Barta bounds for the 6gπ level of BeLi⁶⁺ at R = 1.5

An electron in ℝ³ has H = −½Δ − 4/r_A − 3/r_B in atomic units, with A and B fixed 1.5 apart. With ξ = (r_A+r_B)/1.5 and η = (r_B−r_A)/1.5, 6gπ is ρe^(iφ)f(ξ)g(η), in cylindrical ρ and φ, where f has one node and g has 3 nodes. We enclose its energy E without any integral.

Bounds are rounded outwards (lower ones down, upper ones up). Gaps come from the printed bounds.

For E = −(8/9)p², 2r_Ar_B(H−E) acts on fg as the sum of
X = −(ξ²−1)∂² − 4ξ∂ + p²(ξ²−1) − 10.5ξ and Y = −(1−η²)∂² + 4η∂ + p²(1−η²) − 1.5η.
X's second eigenvalue α and Y's fourth β grow with p and cancel at 6gπ, so α + β ≥ 0 at some p proves E ≥ −(8/9)p². Barta's inequality, applied between the nodes, keeps them within the ranges of Xf/f and Yg/g for trial functions with the right numbers of nodes. These ratios have poles unless Xf and Yg vanish at the nodes.

From below, take p = 0.89, t = (ξ−1)/(ξ+1) in [0,1), and f = (ξ+1)^(3.899) e^(−0.89ξ)h(t). Then Xf/f has the term (1.78×5.899 − 10.5)ξ ≥ 0.00022, and the rest is −14.7382 − 19.1012t − [t(1−t)²h″ + (2 + 2.238t − 7.798t²)h′]/h. Put h = (t−0.6925)exp(∫v dt) with v ≈ 1.4490, which makes Xf vanish at 0.6925. That makes the rest
−14.7482 − 12.8566t + 12.6008t² − 2.0997t³,
whose turning and end values are −14.7482 at t = 0, −18.3794 at 0.60 and −17.1037 at 1. Adding the ξ term's 0.00022, α ≥ −18.380.
Put g = (η+0.636)(η−0.038)(η−0.679)exp(∫v dη) with v ≈ 0.1499 + 0.0690η + 0.0053η², which makes Yg vanish at −0.636, 0.038 and 0.679. Then Yg/g = 0.7921 − 1.5η − 0.7921η² − (1−η²)(0.0915 + 0.0313η + 0.0063η² + 0.0007η³ + (3×10⁻⁵)η⁴) + 4η(0.1499 + 0.0690η + 0.0053η²) − (−17.7297 − 0.8877η − 0.4148η² − 0.0318η³), the last bracket coming from differentiating the factor (η+0.636)(η−0.038)(η−0.679). That is
18.4303 − 0.0441η − 0.0162η² + 0.0836η³ + 0.0063η⁴ + 0.0007η⁵ + (3×10⁻⁵)η⁶,
whose turning and end values are 18.3802 at η = −1, 18.4403 at −0.37, 18.4150 at 0.48 and 18.4607 at 1. So β ≥ 18.380, α + β ≥ 0, and E ≥ −(8/9)(0.89)² ≥ −0.7041. Here and below, coefficients are shown rounded, but each step and value uses the exact ones.

From above, take p = 0.8, and f = (ξ+1)^(4.56) e^(−0.8ξ)h(t). Then Xf/f has the term (1.6×6.56 − 10.5)ξ ≤ −0.004, and the rest is −16.416 − 25.354t − [t(1−t)²h″ + (2 + 3.92t − 9.12t²)h′]/h. Put h = (t−0.757)exp(∫v dt) with v ≈ 2.894, which makes Xf vanish at 0.757. That makes the rest
−19.563 − 28.762t + 37.365t² − 8.378t³,
whose turning and end values are −19.563 at t = 0, −25.704 at 0.45 and −19.339 at 1. Adding the ξ term's −0.004, α ≤ −19.34.
Put g = (η+0.64)(η−0.04)(η−0.68)exp(∫v dη) with v ≈ 0.168 + 0.116η − 0.080η², which makes Yg vanish at −0.64, 0.04 and 0.68. Then Yg/g = 0.64 − 1.5η − 0.64η² − (1−η²)(0.145 − 0.121η − 0.013η² − 0.019η³ + 0.006η⁴) + 4η(0.168 + 0.116η − 0.080η²) − (−17.536 − 1.364η − 0.686η² + 0.481η³)
= 18.031 + 0.656η + 0.670η² − 0.904η³ − 0.020η⁴ − 0.019η⁵ + 0.006η⁶,
whose turning and end values are 18.955 at η = −1, 17.919 at −0.30, 18.510 at 0.78 and 18.421 at 1. So β ≤ 18.96, α + β ≤ −0.38, and E ≤ −(8/9)(0.8)² ≤ −0.568.

At p = 0.89, α's floor −18.380 becomes −19.92 with the node 0.6925 at 0.6825 and −19.19 with the node 0.6925 at 0.7025. At p = 0.89, β's floor 18.380 becomes 15.23 with the node −0.636 at −0.686, 11.90 with the node −0.636 at −0.586, 15.23 with the node 0.038 at −0.012, 15.14 with the node 0.038 at 0.088, 11.00 with the node 0.679 at 0.629 and 14.60 with the node 0.679 at 0.729. Without (ξ+1)^(3.899), Xf/f would fall like −6.94ξ and give no bound.

Tuning p, the nodes and the polynomials in the two exponents, of the listed degrees in t and η, gives these bounds on E. It starts from a fit to the finite-difference results below. The slack is how far the floors lie under α and β at the true p.
degrees | lower | upper | gap/(−E) | slack under α, β | time
1, 3 | −0.703 | −0.602 | 15% | 0.2, 0.0005 | 0.1 s
1, 4 | −0.703 | −0.602 | 15% | 0.2, 2×10⁻⁵ | 0.2 s
2, 5 | −0.6979 | −0.6881 | 1.4% | 0.06, 1×10⁻⁶ | 0.1 s
2, 6 | −0.6979 | −0.6881 | 1.4% | 0.06, <10⁻⁶ | 0.2 s
3, 7 | −0.6964 | −0.6940 | 0.34% | 0.007, <10⁻⁶ | 0.2 s
4, 9 | −0.69625 | −0.69596 | 0.042% | 0.003, <10⁻⁶ | 0.4 s
5, 11 | −0.696176 | −0.696088 | 0.013% | 0.0004, <10⁻⁶ | 0.4 s

Finite differences, uncertified, give E ≈ −0.696164 and α = −β ≈ −18.42, with f vanishing at t ≈ 0.695 and g vanishing at η ≈ −0.636, 0.038 and 0.679.